Raising a lower bound with batches of operators: 5 electrons in 4 orbitals of the radical O=[SH] with its O–S bond stretched to 2.70 Å

The radical HOS (SMILES O=[SH]), with its O–S bond stretched from 1.47 to 2.70 Å. We keep 5 electrons in 4 atom-centred combinations of ROHF/cc-pVDZ orbitals of the doublet, and freeze the other 20. They are 1 = p(O→S), 2 = p(S→O), 3 = pz(S), 4 = pz(O).

Let a_p and b_p remove an up and a down electron from orbital p, and E_pq = a_p†a_q + b_p†b_q. Then H = Σ h_pq E_pq + ½ Σ (pq|rs) (E_pq E_rs − δ_qr E_ps) is defined by these rounded integrals, with h_pq = h_qp and (pq|rs) = (qp|rs) = (rs|pq). Any others are set to zero. That can drop small repulsion integrals, apart from their mean field, which we add to h. With that and the rounding, this H is only a model of the active space. Energies are in millihartree.
h11 = −2014, h22 = −1715, h33 = −1647, h44 = −1989, h12 = −34, h34 = −5
(11|11) = 774, (11|22) = 237, (11|33) = 199, (11|44) = 716, (22|22) = 478, (22|33) = 422, (22|44) = 217, (33|33) = 477, (33|44) = 186, (44|44) = 823
(12|12) = 5, (14|14) = 41, (23|23) = 27
(11|12) = −13, (11|34) = −3, (33|12) = −4, (44|12) = −14, (44|34) = −5
(14|23) = 2, (14|24) = −2

E₀ is the lowest energy of this finite-basis H for N↑ = 3 up and N↓ = 2 down electrons. Write u_p = a_p†a_p and d_p = b_p†b_p for the occupations. ⟨H⟩ is linear in the moments, the expectation values of normal-ordered products, which make up the reduced density matrices (RDMs). As H is real, we can take the state to be real, so that a product and its adjoint have the same moment. Minimizing ⟨H⟩ over all values of the moments that meet a chosen set of necessary conditions is a semidefinite program, and gives a lower bound (the variational 2-RDM method, or bootstrap).

The N-representability conditions that we impose are:
- Sum rules: ⟨(N↑ − 3)X⟩ = ⟨(N↓ − 2)X⟩ = 0, where X is 1, a_p†a_q or b_p†b_q.
- The square O†O has ⟨O†O⟩ ≥ 0 for every real combination O of the operators in a chosen basis, so that their moment matrix ⟨A†B⟩ is positive semidefinite. It has a block for each way of changing N↑ and N↓: a†a (with b†b and 1), a†b, b†a, aa, ba, bb, a†a†, a†b†, b†b†, a, b, a† and b†. Complete blocks give the P (pair), Q (hole pair) and G (particle–hole) conditions.

For a cubic operator O, the three-body terms cancel in the anticommutator {O†, O} = O†O + OO†, which we take as its square. So ⟨{O†, O}⟩ ≥ 0 is one more condition on the same moments (Erdahl). Cubic operators in the basis get blocks of their own, with entries ⟨{A†, B}⟩. The blocks are a†aa (with b†ba), b†bb (with a†ba), a†bb and b†aa, which if complete give the T2 condition, and aaa, baa, bba and bbb, which give T1.

This H is small enough to diagonalize, so we do that first. To make a trial state, we take the main kets of the exact lowest state, and optimize and round their amplitudes. This trial state, which we don't normalize, gives an upper bound. In its kets, pq creates the singlet pair a_p†b_q† + a_q†b_p†, pp creates a_p†b_p†, and a lone p creates a_p†.
ψ = 500|12 33 4⟩ + 196|14 33 2⟩ + 159|11 33 4⟩ + 81|22 33 4⟩ − 23|22 44 3⟩ − 16|12 44 3⟩ − 10|11 22 4⟩ + 6|23 44 1⟩ − 4|11 44 3⟩
Its energy is U ≈ −5847.335, and its correlation energy, counted from the determinant of its most occupied natural orbitals, is 117. The orbitals hold 1.04, 0.96, 2.00 and 1.00 electrons. By the gap we mean U minus the lower bound, and by a gain or loss a rise or fall of the lower bound. We also use E₀ to judge our progress and decide when to stop.

We start with every linear and quadratic operator in the basis. The bound is then −5848.583.

For a large molecule, one solve for each operator is too slow, so here we add batches of up to 5. A candidate is an operator or small group that would give its block a negative eigenvalue at the minimizer, and its square is that of the lowest eigenvector. In each round we shortlist up to 80 candidates, by cheap estimates that use ψ. Choices are made before rounding, and ties or very near ties are broken arbitrarily. Gains, losses and computed bounds follow from the rounded gaps, so a very small gain or loss shows as zero. Moments, matrix entries, weights and other diagnostics are each rounded from unrounded values, so they can disagree in the last digits, or show as zero when small. Numbers are computed in floating point unless they are called proved. Proved bounds are rounded outwards, and the windows between them come from the printed numbers, as do percentages. By the minimizer we mean the optimal moments, taken near their analytic centre if they aren't unique.

If a square averages to −v at the minimizer, forcing it up to zero should raise the bound by about kv²/2, where k is its stiffness. A new operator often gains more than that, since it allows other squares too. One extra solve gives the stiffness of every square: 1/k = gᵀ(∇²Φ)⁻¹g, where g is the gradient of that average with respect to the independent moments, and Φ = −μ Σ log det is the interior-point solver's barrier, summed over the blocks and scalar inequalities, at the central path's point with μ = gap/200.

Candidates can overlap, if they push the minimizer the same way. With C_ij = g_iᵀ(∇²Φ)⁻¹g_j, the overlap of two is C_ij/√(C_ii C_jj), and a batch's joint estimate is the maximum of w·v − wᵀCw/2 over weights w ≥ 0. We fill batches in several ways: by violation per operator, by estimate per operator, by whatever adds most to the joint estimate per operator, and by estimate within each of the two most promising blocks, if that gives a full batch that is new. We then solve again for each batch and keep the best. The gains of single candidates and pairs are shown only for comparison, and the pairs are mostly those with the lowest and highest overlaps.

The dual solution is a certificate: it writes ⟨H⟩ as the bound plus nonnegative terms, such as weighted squares. A term's slack is its value in ψ, so the slacks add up to the gap and show where the bound, or ψ, falls short. In a tight certificate, an operator's square can therefore have a large weight only if the operator nearly annihilates ψ. A certificate's split into squares isn't unique, so squares that we quote in different places can come from different splits.

Round 1. The gap is 1.248.
Terms with most slack, taking at most one from each block: the square of d4 + 0.98 d1 + 0.98 u1 − 1.9 + … with weight 292 has 0.70; the square of a1†b4 − a2†b4 + 0.69 a3†b1 + 0.21 a2†b3 + … with weight 19 has 0.15.
The candidates in any of the batches:
add | lowest eigenvector of the enlarged matrix | eigenvalue −v | eigenvector's square in ψ | k | kv²/2 | gain
b1†b4a4, b2†b3a4, b2†b4a4 | 0.8 b2†b4a4 − 0.5 b1†b4a4 − 0.2 b2†b3a4 | −0.019 | 0.0037 | 1400 | 0.25 | 0.158
b2†b4a4 | b2†b4a4 | −0.010 | 0.0007 | 1300 | 0.065 | 0.054
a1†b2b1, a4†b3b2 | a4†b3b2 − 0.2 a1†b2b1 | −0.0079 | 0.0025 | 3800 | 0.12 | 0.141
a1†b3b2, a2†b3b2 | a1†b3b2 + 0.2 a2†b3b2 | −0.0074 | 0.00011 | 3800 | 0.10 | 0.097
a1†b4b3 | a1†b4b3 | −0.011 | 0.0002 | 1200 | 0.073 | 0.053
a2†b4b1, a2†b4b2 | a2†b4b1 + 0.2 a2†b4b2 | −0.014 | 0.0003 | 1100 | 0.11 | 0.107
a4†b2b1 | a4†b2b1 | −0.0083 | 0.00009 | 1200 | 0.041 | 0.034
b2b1a1 | b2b1a1 | −0.011 | 0.0002 | 1200 | 0.073 | 0.053
b4b3a1, b4b1a4 | b4b1a4 − 0.2 b4b3a1 | −0.0079 | 0.0025 | 3800 | 0.12 | 0.141
b3b1a2, b3b2a2 | b3b2a2 − 0.2 b3b1a2 | −0.014 | 0.0003 | 1100 | 0.11 | 0.107
b4b3a4 | b4b3a4 | −0.0083 | 0.00009 | 1200 | 0.041 | 0.034
Some pairs of them:
one | other | overlap | gain from both
a2†b4b1, a2†b4b2 | b3b1a2, b3b2a2 | 1.00 | 0.107
a4†b2b1 | b4b3a1, b4b1a4 | −0.27 | 0.274
a4†b2b1 | b4b3a4 | 1.00 | 0.034
b4b3a1, b4b1a4 | b3b1a2, b3b2a2 | 0.14 | 0.232
The batches:
filled by | candidates | sum of estimates | joint estimate | gain
most violated | a1†b4b3; b2b1a1; b2†b4a4; a4†b2b1; b4b3a4 | 0.293 | 0.068 | 0.055
highest estimates | b1†b4a4, b2†b3a4, b2†b4a4; a1†b4b3; b2b1a1 | 0.396 | 0.24 | 0.158
best joint estimate | b1†b4a4, b2†b3a4, b2†b4a4; a1†b3b2, a2†b3b2 | 0.35 | 0.36 | 0.250
block bba only | b2b1a1; b4b3a1, b4b1a4; b3b1a2, b3b2a2 | 0.303 | 0.29 | 0.356
block a†bb only | a1†b4b3; a1†b2b1, a4†b3b2; a2†b4b1, a2†b4b2 | 0.303 | 0.29 | 0.356
We keep b2b1a1, b4b3a1, b3b1a2, b3b2a2 and b4b1a4. The new certificate has b3b1a2 in the square of b3b2a2 − 0.28 b3b1a2, with weight 8.9, and its cross terms with b3b1a2 supply −4.9 of the coefficient −8 of ⟨d3b1†b2⟩ in ⟨H⟩.

Round 2. The gap is 0.892.
Slack in each block or other part of the certificate, leaving out any that rounds to zero: a†a 0.49, a†b 0.18, a†b† 0.16, bba 0.06.
Terms with most slack: the square of u1 + 0.95 d1 + 0.92 u4 − 1.85 + … with weight 305 has 0.45; the square of a2†b4 − 0.45 a1†b4 − 0.32 a3†b1 − 0.14 a2†b3 + … with weight 49 has 0.16.
The off-diagonal moments that lower the minimizer's energy most, relative to ψ, are ⟨a1†b4†b1a4⟩ = −0.150 (−0.144 in ψ; coefficient 82 in ⟨H⟩, counting every term with this moment), ⟨b3†b4⟩ = 0.08 (0.04 in ψ; coefficient −10 in ⟨H⟩) and ⟨u4b3†b4⟩ = 0.08 (0.04 in ψ; coefficient −10 in ⟨H⟩).
The candidates in any of the batches:
add | eigenvector | −v | in ψ | k | kv²/2 | gain
a1†b3b2, a2†b3b2 | a1†b3b2 + 0.2 a2†b3b2 | −0.0072 | 0.00010 | 3300 | 0.086 | 0.082
a4†b3b1, a4†b3b2, a4†b4b2 | 0.8 a4†b3b1 − 0.5 a4†b3b2 − 0.3 a4†b4b2 | −0.0079 | 0.0074 | 2000 | 0.062 | 0.080
b4b1a1, b3b2a1, b4b1a2 | 0.8 b4b1a1 − 0.4 b3b1a2 + 0.2 b3b2a1 + 0.2 b3b2a2 + … | −0.013 | 0.0006 | 570 | 0.048 | 0.134
b4b1a1, b4b1a2 | 0.9 b4b1a1 + 0.3 b3b2a2 + 0.2 b4b1a2 − 0.1 b3b1a2 | −0.0084 | 0.00006 | 3400 | 0.12 | 0.119
b3b1a3 | b2b1a1 − 0.07 b4b3a1 + 0.05 b4b1a4 − 0.05 b3b1a3 | −0.00076 | 0.00067 | 40000 | 0.012 | 0.013
b3b1a4, b3b2a4, b4b2a4 | 0.7 b4b2a4 − 0.5 b3b1a4 + 0.5 b4b3a1 + 0.3 b4b1a4 + … | −0.014 | 0.0017 | 1300 | 0.13 | 0.206
b3b1a4, b4b2a4 | 0.8 b4b2a4 − 0.4 b3b1a4 + 0.3 b4b1a4 + 0.3 b4b3a1 + … | −0.010 | 0.0062 | 1400 | 0.070 | 0.099
b4b2a4 | 0.8 b4b1a4 + 0.4 b4b2a4 − 0.3 b4b3a1 + 0.3 b2b1a1 | −0.0021 | 0.0037 | 5500 | 0.012 | 0.040
Some pairs of them:
one | other | overlap | gain from both
a1†b3b2, a2†b3b2 | b4b1a1, b4b1a2 | 0.82 | 0.119
a4†b3b1, a4†b3b2, a4†b4b2 | b4b1a1, b3b2a1, b4b1a2 | −0.38 | 0.301
a4†b3b1, a4†b3b2, a4†b4b2 | b3b1a4, b4b2a4 | 0.77 | 0.099
The batches:
filled by | candidates | sum of estimates | joint estimate | gain
most violated | b3b1a4, b4b2a4; b4b1a1, b3b2a1, b4b1a2 | 0.118 | 0.17 | 0.358
highest estimates | b4b1a1, b4b1a2; a1†b3b2, a2†b3b2; b4b2a4 | 0.218 | 0.15 | 0.171
best joint estimate | b4b1a1, b4b1a2; b3b1a4, b4b2a4; b3b1a3 | 0.202 | 0.31 | 0.368
block bba only | b4b1a1, b4b1a2; b3b1a4, b3b2a4, b4b2a4 | 0.25 | 0.36 | 0.492
block a†bb only | a1†b3b2, a2†b3b2; a4†b3b1, a4†b3b2, a4†b4b2 | 0.148 | 0.19 | 0.222
We keep b4b1a1, b4b1a2, b3b1a4, b3b2a4 and b4b2a4. The new certificate has b3b2a4 in the square of b4b3a1 − 0.71 b3b1a4 + 0.22 b3b2a4 + 0.16 b4b2a4 + …, with weight 27, and its cross terms with b3b2a4 supply −8.4 of the coefficient −28 of ⟨u4b1†b2⟩ in ⟨H⟩.

Round 3. The gap is 0.400.
Terms with most slack: the square of u1 + 0.98 u4 + 0.94 d1 − 1.85 + … with weight 271 has 0.13; the square of a1†b4 − 0.92 a2†b4 + 0.88 a3†b1 + 0.22 a2†b3 + … with weight 15 has 0.10.
The candidates in any of the batches:
add | eigenvector | −v | in ψ | k | kv²/2 | gain
a1†b3b2, a2†b3b2, a4†b4b3 | 0.9 a1†b3b2 − 0.3 a4†b4b3 + 0.3 a2†b3b2 | −0.0022 | 0.00021 | 3900 | 0.009 | 0.019
a3†b2b1, a4†b2b1 | a4†b2b1 − 0.05 a3†b2b1 | −0.00052 | 0.000032 | 18000 | 0.002 | 0.003
b4b2a1 | 0.9 b4b1a1 + 0.3 b4b1a2 − 0.2 b4b2a1 + … | −0.0014 | 0.00014 | 20000 | 0.020 | 0.049
b4b2a2 | b4b1a1 + 0.2 b3b2a2 + 0.1 b4b1a2 − 0.09 b4b2a2 + … | −0.00020 | 0.00024 | 490000 | 0.010 | 0.011
b4b3a2 | 0.6 b4b1a4 − 0.6 b4b3a2 + 0.3 b4b2a4 − 0.3 b3b2a4 + … | −0.0013 | 0.0011 | 4700 | 0.004 | 0.008
b3b1a3 | 0.9 b2b1a1 − 0.3 b4b3a1 + 0.2 b4b2a4 − 0.04 b3b1a3 + … | −0.00050 | 0.00052 | 53000 | 0.007 | 0.008
b4b1a3 | 0.6 b2b1a1 + 0.5 b4b2a4 + 0.4 b4b3a1 − 0.2 b4b1a3 + … | −0.00086 | 0.00046 | 9300 | 0.003 | 0.009
b2b1a4 | 0.9 b4b1a1 − 0.3 b2b1a4 + 0.3 b4b1a2 − 0.07 b3b2a2 + … | −0.0022 | 0.00011 | 3800 | 0.009 | 0.020
Some pairs of them:
one | other | overlap | gain from both
a1†b3b2, a2†b3b2, a4†b4b3 | b2b1a4 | 1.00 | 0.020
a3†b2b1, a4†b2b1 | b3b1a3 | 0.62 | 0.008
b4b2a1 | b4b1a3 | −0.05 | 0.055
b4b2a2 | b3b1a3 | −0.02 | 0.019
The batches:
filled by | candidates | sum of estimates | joint estimate | gain
most violated | b2b1a4; b4b2a1; b4b3a2; b4b1a3; b3b1a3 | 0.043 | 0.032 | 0.089
highest estimates | b4b2a1; b4b2a2; b2b1a4; b3b1a3; b4b3a2 | 0.050 | 0.032 | 0.092
best joint estimate | b4b2a1; b3b1a3; b4b2a2; b4b1a3; b4b3a2 | 0.044 | 0.035 | 0.101
block a†bb only | a1†b3b2, a2†b3b2, a4†b4b3; a3†b2b1, a4†b2b1 | 0.011 | 0.011 | 0.022
We keep b4b2a1, b4b2a2, b4b3a2, b3b1a3 and b4b1a3. To see why b2b1a1 and b3b1a3 go together, note that b2b1a1|11 22 4⟩ = −b3b1a3|12 33 4⟩. These kets have amplitudes −10 and 500 in ψ, so they cancel in b2b1a1 − 0.02 b3b1a3. Its square averages to 0.000062 in ψ, against 0.00024 for b2b1a1 alone. The new certificate has b3b1a3 in the square of b4b1a4 + 0.7 b4b3a1 − 0.67 b2b1a1 + 0.04 b3b1a3 + …, with weight 19.

Round 4. The gap is 0.299.
Terms with most slack: the square of u4 + 0.96 u1 + 0.91 d4 − 1.81 + … with weight 276 has 0.09; the square of a1†b1† + 0.51 a4†b4† + 0.36 a1†b2† + 0.28 a2†b2† + … with weight 87 has 0.06.
The candidates in any of the batches:
add | eigenvector | −v | in ψ | k | kv²/2 | gain
b3b1a1 | 0.9 b4b1a1 + 0.3 b3b2a2 + 0.2 b4b1a2 − 0.2 b3b1a1 + … | −0.000025 | 0.00017 | 73000 | <0.001 | 0.000
b3b2a1 | 0.7 b4b1a1 + 0.5 b3b2a2 − 0.5 b3b1a2 + 0.2 b3b2a1 + … | −0.00048 | 0.000062 | 39000 | 0.004 | 0.011
b2b1a2 | 0.9 b2b1a1 + 0.2 b4b1a4 + 0.2 b4b2a4 − 0.1 b2b1a2 + … | −0.00011 | 0.00011 | 26000 | <0.001 | 0.001
b2b1a3 | 0.9 b4b1a1 + 0.3 b3b2a2 + 0.2 b4b1a2 − 0.02 b2b1a3 + … | −0.0000039 | 0.000087 | 3400000 | <0.001 | 0.000
b3b2a3 | 0.9 b2b1a1 − 0.2 b4b3a1 − 0.2 b4b3a2 + 0.017 b3b2a3 + … | −0.000094 | 0.000073 | 23000 | <0.001 | 0.001
b4b2a3 | 0.8 b4b3a2 + 0.4 b3b2a4 + 0.3 b4b3a1 − 0.2 b4b2a3 + … | −0.00041 | 0.00021 | 3600 | <0.001 | 0.002
b2b1a4 | 0.9 b4b1a1 − 0.4 b2b1a4 + 0.2 b3b2a2 + 0.2 b4b2a1 + … | −0.000050 | 0.000080 | 8700 | <0.001 | 0.000
b4b3a4 | 0.9 b4b1a1 + 0.3 b3b2a2 + 0.3 b4b3a4 + 0.2 b4b1a2 + … | −0.000017 | 0.000080 | 10000 | <0.001 | 0.000
Some pairs of them:
one | other | overlap | gain from both
b3b2a1 | b2b1a3 | 0.11 | 0.011
b3b2a1 | b3b2a3 | −0.39 | 0.012
b2b1a2 | b3b2a3 | 0.82 | 0.001
b3b2a3 | b4b3a4 | 0.61 | 0.001
The batches:
filled by | candidates | sum of estimates | joint estimate | gain
most violated | b3b2a1; b4b2a3; b2b1a2; b3b2a3; b2b1a4 | 0.004 | 0.006 | 0.019
highest estimates | b3b2a1; b4b2a3; b2b1a2; b3b2a3; b2b1a3 | 0.004 | 0.006 | 0.017
best joint estimate | b3b2a1; b3b2a3; b4b3a4; b2b1a2; b3b1a1 | 0.004 | 0.006 | 0.017
We keep b3b2a1, b2b1a2, b3b2a3, b4b2a3 and b2b1a4.

With 20 operators added, the bound is −5847.615 and the gap is 0.280. We stop here, because we find too few candidates to choose between batches.

To judge what completing one block would gain, we can add up kv²/2 over the negative eigenvectors that it would have at the last minimizer:
block | lowest eigenvalue | Σ kv²/2 | gain
a†aa | −0.0021 | 0.082 | 0.171
b†bb | −0.0039 | 0.28 | 0.259
a†bb | −0.00049 | 0.004 | 0.013
b†aa | 0 | 0 | 0.000
aaa | 0.0066 | 0 | 0.000
baa | 0.0001 | 0 | 0.000
bba | −0.00049 | 0.004 | 0.013
bbb | 0 | 0 | 0.000
Completing every cubic block would leave a gap of 0.015.

The sum-of-squares certificate for the conditions that we chose, rounded to rational numbers and verified in exact arithmetic, proves E₀ ≥ −5847.615. These are some of its main squares:
weight | operator | slack
274 | u4 + 0.97 u1 + 0.91 d4 − 1.8 + … | 0.088
22 | a4†b1† + 0.72 a1†b4† − 0.41 a3†b2† + 0.1 a2†b4† + … | 0.002
89 | b4b1a1 + 0.25 b3b2a2 + 0.21 b4b1a2 − 0.17 b3b1a2 + … | 0.007
76 | b4b1a4 − 0.3 b4b3a2 + 0.25 b4b2a4 − 0.22 b2b1a1 + … | 0.016
23 | b4b3a1 − 0.7 b3b1a4 + 0.21 b3b2a4 − 0.11 b2b1a1 + … | 0.001
2.3 | b3b2a2 − 0.71 b3b1a2 + 0.63 b2b1a4 − 0.51 b4b2a1 + … | 0.0003
Since a3†b2† puts an electron into the nearly full pz(S), it nearly annihilates ψ, and its square averages to only 0.0001 there.
Note that (b4b1a1)†|22 33 4⟩ = −(b4b1a2)†|12 33 4⟩. These kets have amplitudes 81 and 500 in ψ, so they cancel in the adjoint of b4b1a1 + 0.16 b4b1a2. Its square averages to 0.00011 in ψ, against 0.016 for b4b1a1 alone.
Note that b4b3a1|14 33 2⟩ = b3b1a4|12 33 4⟩. These kets have amplitudes 196 and 500 in ψ, so they cancel in b4b3a1 − 0.39 b3b1a4. Its square averages to 0.024 in ψ, against 0.093 for b4b3a1 alone.

With the trial state, we have proved −5847.615 ≤ E₀ ≤ −5847.334, a window of 0.281, or 0.24% of ψ's correlation energy. Our earlier diagonalization gave E₀ ≈ −5847.344, so the lower bound is off by 0.271 and the upper by 0.010.